Casimir inequalities for a spin-(½, 1, ½, ½, ½) Heisenberg strip with five sites, one square and two pendant spins per cell

Each cell n ∈ ℤ has spins aₙ, bₙ, cₙ, dₙ and fₙ of lengths ½, 1, ½, ½ and ½ (ħ = 1), and

H = Σₙ [aₙ·bₙ + dₙ·fₙ + aₙ·cₙ + cₙ·fₙ + cₙ·aₙ₊₁ + fₙ·cₙ₊₁].

Bound the ground-state energy per cell, e, in exact rationals by adding angular momenta.

Bounds and percentage ranges are rounded outwards (lower ends down, upper ends up), but a fraction's decimal after ≈ is rounded to the nearest. The gap and percentages come from the printed bounds.

Averaged over n, let x = ⟨aₙ·bₙ⟩, y = ⟨dₙ·fₙ⟩, z = ⟨aₙ·cₙ + cₙ·aₙ₊₁⟩/2 and u = ⟨cₙ·fₙ + fₙ·cₙ₊₁⟩/2, so that e = x + y + 2z + 2u. A block here is two groups of spins, with one coupling inside each and one between them. The pairs in a group of total length A add up to [A(A + 1) − Σs(s + 1)]/2, and groups of lengths A ≥ B have a scalar product in [−B(A + 1), AB]. A block's lowest level, averaged over its images under the lattice's symmetries, is a linear inequality on the means, and a linear program combines these.

Single bonds give x ≥ −1, y ≥ −3/4, z ≥ −3/4 and u ≥ −3/4, so e ≥ −1 − 3/4 − 3/2 − 3/2 = −19/4 = −4.75.

Blocks of three spins:
- a₁·(b₁ + c₁) ≥ −½×(3/2 + 1), so x + z ≥ −5/4 (the last optimum had −7/4).
- f₁·(c₁ + d₁) ≥ −½×(1 + 1), so y + u ≥ −1 (was −3/2).
- c₁·(a₁ + a₂) ≥ −½×(1 + 1), so z ≥ −1/2 (was −3/4).
- f₁·(c₁ + c₂) ≥ −½×(1 + 1), so u ≥ −1/2 (was −3/4).
Then e = (x + z) + (y + u) + z + u ≥ −5/4 − 1 − 1/2 − 1/2 = −13/4 = −3.25. An optimal point is x = −3/4, y = −1/2, z = −1/2, u = −1/2.

Blocks of four spins:
- a₂·(c₁ + b₂ + c₂) ≥ −½×(2 + 1), so x + 2z ≥ −3/2 (was −7/4).
- f₁·(c₁ + d₁ + c₂) ≥ −½×(3/2 + 1), so y + 2u ≥ −5/4 (was −3/2).
Then e = (x + 2z) + (y + 2u) ≥ −3/2 − 5/4 = −11/4 = −2.75. An optimal point is x = −1, y = −3/4, z = −1/4, u = −1/4. Such blocks of five or six gain nothing in x, y, z and u alone.

All two-group blocks of up to six among seven consecutive spins (ordered a₁, b₁, c₁, d₁, f₁, a₂, …), with 23 unknowns, stay at −11/4.

From above, take products of blocks in which two groups at full length are coupled to their least total spin. The projection theorem gives the moments, and a bond between blocks has their product. Periods of 1 and 2 cells were searched.
- Single spins, repeated every cell: point a₁, f₁ up and b₁, c₁, d₁ down. Then x = −1/2, y = −1/4, z = −1/4 and u = −1/4, so e ≤ −7/4 = −1.75.
- Pairs, repeated every cell: couple b₁ with a₁ to total spin ½, pointing up, so that ⟨a₁·b₁⟩ = −1, ⟨bᶻ₁⟩ = 2/3 and ⟨aᶻ₁⟩ = −1/6; point c₁, d₁ up and f₁ down. Then x = −1, y = −1/4, z = −1/12 and u = −1/4, so e ≤ −23/12 ≈ −1.9167.
- Up to five spins, repeated every cell: couple b₁ with a₁ to total spin ½, pointing up, so that ⟨a₁·b₁⟩ = −1, ⟨bᶻ₁⟩ = 2/3 and ⟨aᶻ₁⟩ = −1/6; couple c₁ + d₁ (spin 1) with f₁ to total spin ½, pointing up, so that, for example, ⟨c₁·f₁⟩ = −1/2, ⟨cᶻ₁⟩ = 1/3 and ⟨fᶻ₁⟩ = −1/6. Then x = −1, y = −1/2, z = −1/18 and u = (−1/2 − 1/18)/2 = −5/18, so e ≤ −13/6 ≈ −2.1667.

Numerically, locally translation-invariant density matrices on 10 spins certify e ≥ −2.612 (1 s for the best cluster tried), and a matrix-product state of bond dimension 32 certifies e ≤ −2.571 (0.5 s). The gap between the rational bounds −11/4 and −13/6 is 0.583, about 23% of |e| ≈ 2.571. By the numerical bounds, the rational lower bound's own error is 23 to 31% of that gap.

The matrix-product state has x = −0.8473, y = −0.5358, z = −0.2846 and u = −0.3098 (uncertified). Its excess over −11/4 is the sum of each inequality's slack times its multiplier:

inequality | slack | multiplier | product
x + 2z ≥ −3/2 | 0.0835 | 1 | 0.0835
y + 2u ≥ −5/4 | 0.0946 | 1 | 0.0946

These products, from the rounded means, add up to 0.1781.

With coupling J on the u bonds, e = x + y + 2z + 2Ju. The inequalities above give:

J | optimal x, y, z, u | e ≥
0 to 1 | −1, −3/4, −1/4, −1/4 | −9/4 − (1/2)J
1 to 4 | −1, −1/4, −1/4, −1/2 | −7/4 − J